Testing a 2-RDM bound against second-order perturbation theory: 8 electrons in 6 orbitals of the cation [CH2+]ONOC with its N–H8 bond stretched to 1.15 Å

The cation C₂H₆NO₂⁺ (SMILES [CH2+]ONOC, with its heavy atoms numbered from the left), with its N–H8 bond stretched from 1.02 to 1.15 Å. Bond lengths in Å: N–O4 1.35. We keep 8 electrons in 6 localized RHF/6-31G* orbitals, and freeze the other 32. Filled in the mean field: 1 = σ(N–O4), 2 = sp(N), 3 = p(O4), 4 = σ(N–H8). Empty: 5 = σ*(N–H8), 6 = σ*(N–O4).

H = Σ h_pq E_pq + ½ Σ (pq|rs)(E_pq E_rs − δ_qr E_ps), where E_pq = a_p†a_q + b_p†b_q, and a and b annihilate up and down electrons. Our bounds are for this finite model, defined by these rounded integrals, with h_pq = h_qp, (pq|rs) = (qp|rs) = (rs|pq) and all others zero. Repulsion integrals under 12 were replaced by their mean field. All energies are in millihartree.
h11 = −5076, h22 = −4178, h33 = −3928, h44 = −4340, h55 = −3210, h66 = −4062, h12 = −121, h13 = −19, h14 = −242, h15 = 76, h16 = −138, h23 = −51, h24 = −150, h25 = 9, h26 = −64, h34 = −28, h35 = 15, h45 = −647, h46 = −127, h56 = 2
(11|11) = 812, (11|22) = 514, (11|33) = 601, (11|44) = 457, (11|55) = 409, (11|66) = 746, (22|22) = 741, (22|33) = 331, (22|44) = 531, (22|55) = 474, (22|66) = 523, (33|33) = 763, (33|44) = 304, (33|55) = 280, (33|66) = 608, (44|44) = 751, (44|55) = 650, (44|66) = 466, (55|55) = 642, (55|66) = 416, (66|66) = 745
(12|12) = 29, (13|13) = 40, (14|14) = 19, (15|15) = 16, (16|16) = 207, (24|24) = 40, (25|25) = 25, (26|26) = 33, (36|36) = 30, (45|45) = 167, (46|46) = 24, (56|56) = 19
(11|12) = 15, (11|14) = 38, (11|15) = −23, (11|16) = −14, (11|24) = −16, (11|25) = −24, (11|26) = 31, (11|45) = 111, (11|46) = 41, (22|12) = 31, (22|15) = −21, (22|16) = 136, (22|24) = 44, (22|45) = 140, (22|56) = −36, (33|14) = 14, (33|15) = −21, (33|16) = −164, (33|26) = 27, (33|35) = −15, (33|45) = 45, (33|46) = 28, (33|56) = 14, (44|12) = −19, (44|13) = 12, (44|14) = 12, (44|15) = 25, (44|16) = 114, (44|24) = 12, (44|25) = 19, (44|26) = −33, (44|45) = 80, (55|15) = 24, (55|16) = 96, (55|25) = 19, (55|26) = −20, (66|14) = 28, (66|15) = −24, (66|16) = −27, (66|25) = −17, (66|26) = 23, (66|45) = 120, (66|46) = 31
(12|26) = 27, (13|36) = −28, (14|16) = 13, (14|24) = −12, (14|45) = 20, (14|46) = 19, (14|56) = 12, (15|45) = −14, (15|56) = 14, (16|45) = 53, (16|56) = −19, (24|25) = 25, (24|46) = −16, (45|56) = −12, (46|56) = 17

To see why a bound on the energy E of the lowest singlet is loose, we weaken the correlation. Let F = Σ ε_p n_p, where ε is the diagonal of the Fock matrix, and replace H by F + λ(H − F). Does the bound get the energy right to second order in λ, and which conditions make it do so? The variational 2-RDM (two-electron reduced density matrix) lower bound, or bootstrap, is a semidefinite program. Its unknowns are the one- and two-body moments (expectation values), and it minimizes ⟨H⟩ under conditions that the true state meets. The moments that it finds, the minimizer, need not be those of any state. They can be taken real, and averaged over spin rotations. We start with the sum rules ⟨N⟩ = 8, ⟨E_pq N⟩ = 8⟨E_pq⟩ and ⟨S²⟩ = 0, and with ⟨O†O⟩ ≥ 0 for every O that removes two electrons (the P condition), adds two (Q) or moves one (G). At each step we try further conditions, shortlist them by their results, and from that list keep the cheapest that gains at least nine tenths as much as the best, as λ → 0 when we aim at weak coupling and otherwise at λ = 1.

For orbital 1, say, α1 = a1†a1, β1 = b1†b1, α1′ = 1 − α1, n1 = E11, m1 = 2 − n1, S1 is its spin, and z1, s1 and d1 project on zero, single and double occupation. A configuration lists the number of electrons in each orbital. The upper bound comes from a trial state, here the lowest singlet eigenvector, at −21325.166. Its main configurations, with their weights rounded down, are 222200 97.6%, 222020 1.0%, 022202 0.94%, 122111 0.15%, 122120 0.04%, 220202 0.04%. Numbers are computed in floating point unless they are called proved. Proved bounds are rounded outwards. Unproved energies and gains can be off by 1 in their last digit, as we round them so that they add up. Working uses the printed numbers, an expectation value given without working uses the unrounded moments, and a 0 may be a small number rounded.

The ε_p = h_pp + Σ_i [2(pp|ii) − (pi|pi)], summed over filled i, are −1208, −754, −733, −1064, 208 and 330. The mean-field determinant has ⟨H⟩ = −21281.
Second-order perturbation theory lowers the energy by λ² times the sum over excitations of a squared matrix element divided by the rise in F. That is 207²/3076 ≈ 13.93 for 11→66, 167²/2544 ≈ 10.96 for 44→55, 4·53²/2810 ≈ 4.00 for 14→56, 33²/2168 ≈ 0.50 for 22→66, 30²/2126 ≈ 0.42 for 33→66, 25²/1924 ≈ 0.32 for 22→55, 24²/2788 ≈ 0.21 for 44→66, 2·14²/2688 ≈ 0.15 for 14→55 and 0.11 for the rest, which add up to 30.60.

At λ = 1, ½ and ¼, the lowest singlet's energy less the determinant's, divided by λ², is −44.166, −35.875 and −32.989. The gaps that P, Q and G leave, divided by λ², are 1.061, 0.497 and 0.365. Their limit as λ → 0 comes from another semidefinite program, for the first- and second-order changes in the moments, and is 0.297. It isn't zero, so P, Q and G get even the second-order energy wrong.

Step 1. We aim at weak coupling, and look at λ = ¼, with the lowest eigenvector there as the trial state. We show a few of the moments, rounded, in units of 10⁻⁶. We mostly pick ones that differ a lot from the trial state's, or that a test below depends on.
moment | meaning | trial state | minimizer
m1m4 | holes in σ(N–O4) times holes in σ(N–H8) | 100 | 183
m4n6 | holes in σ(N–H8) times electrons in σ*(N–O4) | 113 | 240
n5n6 | electrons in σ*(N–H8) times electrons in σ*(N–O4) | 94 | 270
E41² | a pair from σ(N–O4) to σ(N–H8) | 130 | 265
E51² | a pair from σ(N–O4) to σ*(N–H8) | −2857 | −6559
E64² | a pair from σ(N–H8) to σ*(N–O4) | −4309 | −8102
E65² | a pair from σ*(N–H8) to σ*(N–O4) | 158 | 294
Against the trial state, the minimizer changes the terms of H that move no electrons by +0.024. Among the others, it saves most on moving a pair from σ(N–H8) to σ*(N–O4) (−0.023), then a pair from σ(N–O4) to σ*(N–H8) (−0.015).
With K = n5 + n6 electrons excited, ⟨K(K − 1)⟩/⟨K⟩ would be 1 for double excitations alone. It is 1.00 in the trial state and 1.23 in the minimizer, whose excitations come in larger bunches.

To leading order, a double excitation's probability is the square of its amplitude, the moment that moves two electrons from given filled to given empty spin orbitals. So the sum of those squares, divided by half the number of excited electrons, should be at most 1 to that order. It is 0.999 in the trial state and 1.019 in the minimizer, which gets more amplitude than it pays for in excited electrons.

To find the numbered tests, we scan thousands of simple inequalities at the minimizer, and pick a few that it breaks, favouring short ones with a large estimated gain.

Erdahl's T2 condition is ⟨O†O + OO†⟩ ≥ 0 for any sum O of products of a creator followed by two annihilators. The three-body terms cancel.
(1) This tests the amplitude for moving a pair from σ(N–O4) to σ(N–H8) with the T2 operators u = b1†a4a5 and v = b4†a1a5, writing (u,v) for ⟨u†v + vu†⟩.
(u,u) = ⟨β1′α4α5 + β1α4′α5′⟩ = ⟨½ m4 − ¼ m1m4 + ¼ m1n5 − ¼ m4n5 + ⅓ S1·S4 + ⅓ S1·S5 + ⅓ S4·S5⟩ = ½(758) − ¼(183) + ¼(203) − ¼(1434) + ⅓(−15) + ⅓(9) + ⅓(−61) ≈ 3.2
(v,v) = ⟨α1β4′α5 + α1′β4α5′⟩ = ⟨½ m1 − ¼ m1m4 − ¼ m1n5 + ¼ m4n5 + ⅓ S1·S4 + ⅓ S1·S5 + ⅓ S4·S5⟩ = ½(779) − ¼(183) − ¼(203) + ¼(1434) + ⅓(−15) + ⅓(9) + ⅓(−61) ≈ 629
(u,v) = ⟨−a4†b4†b1a1⟩ = ⟨−½ E41²⟩ = −½(265) = −132.5
For O = 7u + v, (O,O) = 49(3.2) + 629 + 14(−132.5) ≈ −1069, which is impossible. The trial state gives 78.

(2) This tests the amplitude for moving a pair from σ*(N–H8) to σ*(N–O4) with the T2 operators u = E64a5, v = E65a4 and w = E56a4.
(u,u) = ⟨n5 − ½ m4n5 + ½ m4n6 − ½ n5n6 − 2 S4·S6⟩ = 784 − ½(1434) + ½(240) − ½(270) − 2(14) = 24
(v,v) = ⟨n5 − ½ m4n5 + ½ m4n6 − ½ n5n6 − 2 S5·S6⟩ = 784 − ½(1434) + ½(240) − ½(270) − 2(−12) = 76
(w,w) = ⟨n6 + ½ m4n5 − ½ m4n6 − ½ n5n6 − 2 S5·S6⟩ = 841 + ½(1434) − ½(240) − ½(270) − 2(−12) = 1327
(u,v) = ⟨−½ n5 + ¼ m4n5 − ¼ m4n6 + ¼ n5n6 − S4·S5 + S4·S6 + S5·S6⟩ = −½(784) + ¼(1434) − ¼(240) + ¼(270) − (−61) + 14 + (−12) = 37
(u,w) = ⟨−½ E65²⟩ = −½(294) = −147
(v,w) = ⟨E65²⟩ = 294
For O = 3u − 3v + w, (O,O) = 9(24) + 9(76) + 1327 − 18(37) + 6(−147) − 6(294) = −1085, which is impossible. The trial state gives 1156. Mixing in 1085/2241 ≈ 48% of the trial state would repair it, so alone it can close at most that much of the gap.

T1 is like T2, but for products of three annihilators. T2′ extends T2 by letting each of its two squares add its own single annihilators, on any of the same orbitals, to O. Braces limit O to some orbitals. Three sets in braces give the orbitals for each of O's three factors. Doublet or quartet limits O to that spin.
A condition's cost is its number of Lagrange multipliers: one for an equation or inequality, and r(r + 1)/2 for each spin block with r rows, which makes 2034 for P, Q and G.
Several candidates are chosen in advance, with each factor on all the filled or all the empty orbitals. They include two blocks of T2′ that we already expect, together, to get the second order right. To search for good orbitals for another condition, we estimate the gains of many choices at the λ that we look at, solve with up to three of the most promising, and list the best at that λ. Other candidates may just take the orbitals of a numbered test. In all we solve with 19 conditions, and list 13.
condition | cost | gap/λ² at 1 | at ½ | at ¼ | as λ → 0
(1) alone | 1 | 1.010 | 0.407 | 0.287 | 0.234
(2) alone | 1 | 1.061 | 0.461 | 0.326 | 0.260
T1 on {1,2,3,4}{5,6}{5,6} | 146 | 1.008 | 0.425 | 0.296 | 0.231
quartet T1 | 210 | 1.061 | 0.497 | 0.365 | 0.297
T2′ on {1,2,3,4}†{5,6}{5,6} | 416 | 0.967 | 0.314 | 0.136 | 0.017
T2 on {5,6}†{1,2,3,4}{1,2,3,4} | 606 | 1.061 | 0.497 | 0.365 | 0.297
T1 on {1,2,4,5,6} | 875 | 0.699 | 0.246 | 0.145 | 0.110
T2′ on {5,6}†{1,2,3,4}{1,2,3,4} | 1068 | 1.016 | 0.343 | 0.168 | 0.077
T2′ on {1,4,5,6}†{4,5,6}{4,5,6} | 1068 | 0.662 | 0.151 | 0.054 | 0.002
doublet T2 on {1,5,6}†{1,4,5,6}{1,4,5,6} | 1176 | 0.628 | 0.157 | 0.077 | 0.040
T2 on {1,2,5,6}†{5,6}{1,4,5,6} | 1386 | 0.655 | 0.160 | 0.079 | 0.051
T2′ on {1,2,3,4}†{5,6}{5,6} plus T2′ on {5,6}†{1,2,3,4}{1,2,3,4} | 1484 | 0.955 | 0.306 | 0.131 | 0.000
T2 on {1,2,3,4}†{1,2,3,4}{5,6} | 2608 | 0.790 | 0.201 | 0.109 | 0.072
The cheapest that gets the second order right, to these digits, is T2′ on {1,2,3,4}†{5,6}{5,6} plus T2′ on {5,6}†{1,2,3,4}{1,2,3,4}. We keep T2′ on {1,2,3,4}†{5,6}{5,6}.

Step 2. We aim at full strength, and look at λ = 1. The unit is now 10⁻⁴.
moment | meaning | trial state | minimizer
d6 | σ*(N–O4) doubly occupied | 107 | 113
m4n6 | holes in σ(N–H8) times electrons in σ*(N–O4) | 26 | 79
n5n6 | electrons in σ*(N–H8) times electrons in σ*(N–O4) | 22 | 94
E61E54 | electrons from σ(N–O4) to σ*(N–O4) and from σ(N–H8) to σ*(N–H8) | −792 | −850
E64E56 | electrons from σ(N–H8) to σ*(N–O4) and from σ*(N–O4) to σ*(N–H8) | 1 | −12
Against the trial state, the minimizer changes the terms of H that move no electrons by +1.79. Among the others, it saves most on moving two electrons from σ(N–O4) and σ(N–H8) to σ*(N–H8) and σ*(N–O4) (−0.61), then a pair from σ(N–H8) to σ*(N–O4) (−0.36), then a pair from σ(N–O4) to σ*(N–H8) (−0.25).
⟨K(K − 1)⟩/⟨K⟩ is 1.30, against 1.02 in the trial state.

(3) This tests the amplitude for moving two electrons from σ(N–O4) and σ*(N–H8) to σ(N–H8) and σ*(N–O4) with the T2 operators u = b6†a5a6, v = b6†a4a6 and w = b1†a4a6.
(u,u) = ⟨α5α6β6′ + α5′α6′β6⟩ = ⟨½ n6 − d6 + ⅔ S5·S6⟩ = ½(242) − 113 + ⅔(−5) ≈ 4.7
(v,v) = ⟨α4α6β6′ + α4′α6′β6⟩ = ⟨½ n6 − d6 + ⅔ S4·S6⟩ = ½(242) − 113 + ⅔(4) ≈ 10.7
(w,w) = ⟨β1′α4α6 + β1α4′α6′⟩ = ⟨½ m4 − ¼ m1m4 + ¼ m1n6 − ¼ m4n6 + ⅓ S1·S4 + ⅓ S1·S6 + ⅓ S4·S6⟩ = ½(242) − ¼(60) + ¼(419) − ¼(79) + ⅓(−8) + ⅓(−11) + ⅓(4) = 186
(u,v) = ⟨a5†a4α6 − a5†a4β6⟩ = ⟨−⅙ E54n6 − ⅓ E64E56⟩ = −⅙(−4) − ⅓(−12) ≈ 4.7
(u,w) = ⟨−a4†b6†b1a5⟩ = ⟨−⅙ E41E65 − ⅓ E61E45⟩ = −⅙(−100) − ⅓(171) ≈ −40
(v,w) = ⟨b6†b1α4′ − b6†b1α6⟩ = ⟨−½ E61n6 + ⅓ E61m4 − ⅙ E64E41⟩ = −½(4) + ⅓(13) − ⅙(6) ≈ 1.3
For O = 5u − 2v + w, (O,O) = 25(4.7) + 4(10.7) + 186 − 20(4.7) + 10(−40) − 4(1.3) ≈ −153, which is impossible. The trial state gives 27.9.

We solve with 9 conditions, and list 7.
condition | cost | gap/λ² at 1 | at ½ | at ¼ | as λ → 0
(3) with any coefficients | 6 | 0.932 | 0.298 | 0.129 | 0.017
T1 on {1,2,3,4}{1,2,3,4}{5,6} | 606 | 0.879 | 0.252 | 0.109 | 0.012
T2′ on {1,4,5} | 606 | 0.878 | 0.269 | 0.118 | 0.014
T2′ on {5,6}†{1,2,3,4}{1,2,3,4} | 1068 | 0.955 | 0.306 | 0.131 | 0.000
T2 on {1,4,5,6} | 2380 | 0.491 | 0.107 | 0.040 | 0.002
T2 on {1,2,3,4}†{1,2,3,4}{5,6} | 2608 | 0.756 | 0.175 | 0.070 | 0.008
all of T1 | 2695 | 0.376 | 0.062 | 0.013 | 0.000
The cheapest that gets the second order right, to these digits, is T2′ on {5,6}†{1,2,3,4}{1,2,3,4}. We keep all of T1.

Step 3. We aim at full strength, and look at λ = 1. The unit is now 10⁻⁵.
moment | meaning | trial state | minimizer
d6 | σ*(N–O4) doubly occupied | 1073 | 1112
m3n5 | holes in p(O4) times electrons in σ*(N–H8) | 5 | 128
n5n6 | electrons in σ*(N–H8) times electrons in σ*(N–O4) | 222 | 412
S1·S6 | spin correlation of σ(N–O4) and σ*(N–O4) | −119 | −118
E61E54 | electrons from σ(N–O4) to σ*(N–O4) and from σ(N–H8) to σ*(N–H8) | −7922 | −8263
Against the trial state, the minimizer changes the terms of H that move no electrons by +0.90. Among the others, it saves most on moving two electrons from σ(N–O4) and σ(N–H8) to σ*(N–H8) and σ*(N–O4) (−0.36), then a pair from p(O4) to σ*(N–O4) (−0.20).

(4) An odd number of electrons in σ(N–O4) leaves a net spin. With Y = m1 − 1 and T = S1 + 2 S6, Y + 2Tz is odd, so its square is at least 1, and averaging over rotations gives 3Y² + 4T² ≥ 3.
⟨Y²⟩ = ⟨1 − m1 + 2 z1⟩ = 100000 − 2186 + 2(973) = 99760
⟨T²⟩ = ⟨¾ s1 + 3 s6 + 4 S1·S6⟩ = ¾(240) + 3(147) + 4(−118) = 149
⟨3Y² + 4T² − 3⟩ = 3(99760) + 4(149) − 300000 = −124, which is impossible. The trial state gives 30.

(5) W = 3 S1·S6 − S4·S6 vanishes unless σ*(N–O4) has an unpaired electron. If only orbital 1 has one too, W ≥ −9/4, and if only 4 has, W ≥ −¼. If both have, W is ½ in the quartet and −½ ± ½√13 in the doublets. So, rounding down, W ≥ −(19/8) s6.
⟨(19/8) s6 + 3 S1·S6 − S4·S6⟩ = (19/8)(147) + 3(−118) − 17 ≈ −21.9, which is impossible. The trial state gives 20.4.

We can ask that a few orbitals have a positive reduced density matrix, with only the electron numbers and spins that the other orbitals can complete. Its higher moments are new unknowns, shared with any other condition on those orbitals.
condition | cost | gap/λ² at 1 | at ½ | at ¼ | as λ → 0
(4) for every choice of orbitals | 30 | 0.361 | 0.055 | 0.013 | 0.000
(5) for every choice of orbitals | 120 | 0.370 | 0.062 | 0.013 | 0.000
T1 on {1,2,3,4}{5,6}{5,6} | 146 | 0.376 | 0.062 | 0.013 | 0.000
quartet T1 | 210 | 0.376 | 0.062 | 0.013 | 0.000
T2 on {5,6}†{1,2,3,4}{5,6} | 664 | 0.325 | 0.049 | 0.012 | 0.000
density matrices of {1,4,5,6} and {2,4,5,6} | 1014 | 0.085 | 0.008 | 0.001 | 0.000
We keep the density matrices of {1,4,5,6} and {2,4,5,6}.

At λ = 1 the gap is now 0.085, and the error in the second-order energy has gone from 0.297 to 0.000. Leaving out each addition in turn would lose 0.007, 0.023 and 0.291 at λ = 1. For comparison, P, Q and G would leave 0.408 with all of T1 at a cost of 2695, or 0.008 with all of T2′ at a cost of 30201.

For the conditions that we kept, the Lagrange multipliers write H as a constant plus terms with nonnegative expectation values (a sum-of-squares certificate, too long to print). Rounding them and the trial state, checking in exact arithmetic and rounding the result outwards proves −21325.252 ≤ E ≤ −21325.166.
Evaluating the certificate in the trial state shows where the remaining gap is, rounded so as to add up: 0.016 in Q, 0.032 in G, 0.005 in T2′ on {1,2,3,4}†{5,6}{5,6}, 0.014 in all of T1 and 0.018 in the density matrices of {1,4,5,6} and {2,4,5,6}. The other condition has under 0.001.